Relaxation rate of a birth–death process with stimulated and spontaneous emission

A count n = 0, 1, 2, … rises by one at rate b(n) = 3(n + 1) (stimulated and spontaneous emission) and falls by one at rate d(n) = n + 0.5n(n − 1) (decay + pairwise competition). Bound the generator's gap Δ, with no cut-off on n.

Bounds are rounded outwards (lower ones down, upper ones up), and the constant B in Hardy's inequality is rounded up. Percentages come from the printed bounds.

For any observable f, the differences f(n+1) − f(n) decay under a tridiagonal matrix whose row n is −d(n), a(n) = b(n) + d(n+1), −b(n+1). Constants drop out, so its lowest level is Δ. A positive trial vector with successive ratios v(n) gives Chen's Barta-type bound Δ ≥ inf κ(n), κ = a(n) − d(n)/v(n−1) − b(n+1)v(n).
With v = 1, κ = n − 2, and runs −2, −1, 0, 1, 2, 3, …. Its least value is at n = 0, and gives no bound.

From π(n+1)/π(n) = b(n)/d(n+1), the equilibrium π runs 0.015, 0.045, 0.089, 0.134, 0.161, 0.161, 0.138, 0.104, 0.069, 0.041, 0.023, 0.011, 0.0052, 0.0022, …, with median 5. Hardy's inequality gives Δ ≥ 1/(4B), where B is the largest product of a tail's probability and the resistance Σ1/(πb) between it and the median. From the unrounded π, the largest on each side are 0.01491 × 28.36 for n ≤ 0 and 0.2567 × 0.6900 for n ≥ 7. So Δ ≥ 1/(4 × 0.423) ≥ 0.591.

To force κ ≥ x, take p(n) = b(n+1)v(n) from the pivots p(n) = a(n) − x − b(n)d(n)/p(n−1):
n | b | d | a | p at x = 1.88, rounded down | at 1.89, up
0 | 3 | 0 | 4 | 2.12 | 2.11
1 | 6 | 1 | 9 | 4.289 | 4.267
2 | 9 | 3 | 15 | 6.824 | 6.783
3 | 12 | 6 | 22 | 9.569 | 9.496
4 | 15 | 10 | 30 | 12.44 | 12.32
5 | 18 | 15 | 39 | 15.41 | 15.2
6 | 21 | 21 | 49 | 18.5 | 18.1
7 | 24 | 28 | 60 | 21.79 | 20.99
8 | 27 | 36 | 72 | 25.51 | 23.81
9 | 30 | 45 | 85 | 30.19 | 26.42
10 | 33 | 55 | 99 | 37 | 28.42
11 | 36 | 66 | 114 | – | 28.51
12 | 39 | 78 | 130 | – | 21.42
13 | 42 | 91 | 147 | – | −33.32
As p(10) ≥ b(11), continue with v = 1. Then κ(11 + j) − 1.88 ≥ j + 7.12 ≥ 0, so Δ ≥ 1.88. The pivot −33.32 shows that a finite block has a level at or below 1.89, so Δ ≤ 1.89.

The same two tests, with x optimized:
pivots kept | tail v | Δ ≥ | Δ ≤ | width over the best upper bound | seconds
3 | 1 | none | 2.59 | – | 0.02
5 | 1 | 0.945 | 2.21 | 67% | 0.03
8 | 1 | 1.794 | 1.969 | 9.3% | 0.03
10 | 1 | 1.873 | 1.912 | 2.1% | 0.02
13 | 1 | 1.88701 | 1.8899 | 0.15% | 0.03
15 | 1 | 1.88763 | 1.88802 | 0.021% | 0.03
18 | 1 | 1.88770 | 1.88772 | 0.0011% | 0.03

So 1.88770 ≤ Δ ≤ 1.88772, a width of 0.0011% of the upper bound. Hardy reaches 31% of that bound. The test function n has ⟨b⟩/Var n ≈ 18.0/5.93, about 1.61 times that bound (uncertified).